Bounds from closed walks for the Falicov–Kimball model on the rectangular lattice at n = 1

Spin-½ electrons move on an infinite two-dimensional lattice. The bond vectors, in the lattice basis, are of two types:
  α (chains): (1,0), with t↑ = 1
  β (between chains): (0,1), with t↑ = 0.5
Each site has four bonds.

  H = −Σ_bonds t↑ T↑_ij + Σ_sites U d_i,

with T↑_ij = c†_i↑ c_j↑ + h.c., n_i = n_i↑ + n_i↓ and d_i = n_i↑ n_i↓. Here U = 6. There is n = 1 electron per site, with any magnetization, and e is the ground-state energy per site. What do closed walks prove about e and ⟨d⟩?

Bounds are rounded outwards (lower ones down, upper ones up), and a tiny safety margin can shift even round values.

The Langer–Mattis bound. The lattice is bipartite, so averaging over particle–hole conjugation makes every ⟨n_iσ⟩ = ½. Then b_iσ = (2n_i,−σ − 1)c_iσ has {b, b†} = 1 and ⟨{c, b†}⟩ = 0, so c and b obey Pauli's principle as two orbitals would. Since d = (c†b + b†c)/4 + n_σ/2, H is quadratic in them apart from U/4 per site, and a level ε of the spin-up hopping matrix gives the block [[ε, 1.5], [1.5, 0]] for spin up, which takes all of U. Filling the negative levels gives
  e ≥ 1.5 − avg √(0.25ε² + 2.25),
where avg is the mean over that matrix's spectrum. Freezing the down spins on either sublattice, with equal probability, puts the up spins in a staggered potential ±3, so
  e ≤ 1.5 − avg √(0.25ε² + 2.25). The two expressions agree, so this is the exact energy.

The band is ε = −2 cos k₁ − cos k₂. Let w count the walks of j steps to each site, weighted by the product of their t. Then Σw², averaged over the start, is M_2j = avg ε^2j.
  From the origin, by j:
    1: 1 on (−1,0), (1,0); 0.5 on (0,−1), (0,1). Σw² = 2.5.
    2: 2.5 on (0,0); 1 on (−2,0), (−1,−1), (−1,1), (1,−1), (1,1), (2,0); 0.25 on (0,−2), (0,2). Σw² = 12.375.
    3: 4.5 on (−1,0), (1,0); 3.375 on (0,−1), (0,1); 1.5 on (−2,−1), (−2,1), (2,−1), (2,1); 1 on (−3,0), (3,0); 0.75 on (−1,−2), (−1,2), (1,−2), (1,2); 0.125 on (0,−3), (0,3). Σw² = 76.5625.
    4: 12.375 on (0,0); 7.5 on 4 sites; 7 on (−2,0), (2,0); 3.25 on (0,−2), (0,2); 2 on 4 sites; 1.5 on 4 sites; 1 on (−4,0), (4,0); 0.5 on 4 sites; 0.0625 on (0,−4), (0,4). Σw² = 67235/128.
    5: 26.875 on (−1,0), (1,0); 22.8125 on (0,−1), (0,1); 13.75 on 4 sites; 10 on (−3,0), (3,0); 8.75 on 4 sites; 2.65625 on (0,−3), (0,3); 2.5 on 8 sites; 1.25 on 4 sites; 1 on (−5,0), (5,0); 0.3125 on 4 sites; 0.03125 on (0,−5), (0,5). Σw² ≈ 3820.6.
Carried on to j = 6, this gives M_2 = 2.5, M_4 = 12.375, M_6 = 76.5625, M_8 = 67235/128, M_10 ≈ 3820.6 and M_12 ≈ 28854. Numbers marked ≈ are rounded from exact fractions, which the later steps use.

In x = ε², the square root has negative even derivatives and positive odd ones. So Gauss's quadrature overestimates its mean, and Radau's, with an extra node at x = 0, underestimates it.
  One Gauss node, at M_2: e ≥ 1.5 − √(0.25 × 2.5 + 2.25) ≥ −0.1956.
  One Radau node, at M_4/M_2 = 4.95 with weight M_2²/M_4 = 50/99: 1.5 − (49/99) × 1.5 − (50/99)√(0.25 × 4.95 + 2.25) gives e ≤ −0.1855.
More nodes are zeros of the orthogonal polynomials P_(j+1) = εP_j − a_j P_(j−1), with a_j = 2.5, 2.45, 2449/980, ≈2.1085, ≈2.4084, ≈2.2143. An equation with ≈ has rounded coefficients, and the nodes solve the exact one. Each sum is of weight × square root, and its bound is certified from unrounded values.
  Gauss, to M_6: 392x² − 2920x + 2449 = 0 at 0.96326 and 6.48572; 0.72173 × 1.57823 + 0.27827 × 1.96759 ≈ 1.68658, so e ≥ −0.1866.
  Radau, to M_8: 39184x² − 374500x + 653765 = 0 at 2.29845 and 7.25902; 0.30962 × 1.50000 + 0.50629 × 1.68066 + 0.18409 × 2.01612 ≈ 1.68648, so e ≤ −0.1864.
  Gauss, to M_10: x³ − 11.966x² + 34.624x − 15.046 ≈ 0 at 0.52595, 3.69257 and 7.74731; 0.54151 × 1.54321 + 0.32971 × 1.78133 + 0.12878 × 2.04617 ≈ 1.68649, so e ≥ −0.1865.
  Radau, to M_12: x³ − 14.18x² + 55.788x − 51.991 ≈ 0 at 1.35264, 4.77070 and 8.05682; 0.22001 × 1.50000 + 0.44888 × 1.60878 + 0.23579 × 1.85544 + 0.09532 × 2.06500 ≈ 1.68649, so e ≤ −0.1864.
Walks of 16, 24 or 32 steps give −0.18650 ≤ e ≤ −0.18649, in <0.1 s.

Anderson's bound instead spreads one cell of H − μN over equivalent terms of an operator h on the sites 01 02 10 11 12 21, numbered from 1, and takes its lowest level over all particle numbers. Sites are named by position, so 10 is the site at (1,0). The best weights, at μ = 3, round to
  h = −0.5 T↑_14 − 0.5 T↑_46 − 0.25 T↑_34 − 0.25 T↑_45 + 6 d_4 − 3 n_4.
With 0, 1, 2, … electrons the lowest levels are about 0.00, −3.196, −3.196, −3.196, −3.196, −3.196, −3.196, −3.196, −3.196, −3.196, −3.196, −3.196, 0.00. The proved minimum gives e ≥ −3.19559 + 3 = −0.19559.
Below, U varies, and the best bounds' gap is relative to |upper bound|.
U | Langer–Mattis | cluster | upper bound | gap
1.5 | −0.43124 | −0.50001 | −0.43123 | last digit
3 | −0.30644 | −0.33973 | −0.30643 | last digit
6 | −0.18650 | −0.19559 | −0.18649 | last digit
12 | −0.10087 | −0.10242 | −0.10086 | last digit
24 | −0.05165 | −0.05186 | −0.05164 | last digit
The cluster is better in no row.

Thus, at U = 6, −0.18650 ≤ e ≤ −0.18649. The lower bound comes from walks of 32 steps, by a separate certificate that is not shown. Since e is concave in U with slope ⟨d⟩, the chord to U = 12 gives ⟨d⟩ ≥ (−0.10087 + 0.18649)/6 ≥ 0.014, and that to U = 3 gives ⟨d⟩ ≤ (−0.18649 + 0.30644)/3 ≤ 0.040. Uncertified, the exact formula's slope is 0.025, and a mean-field state with about the energy of the upper bound has 0.025.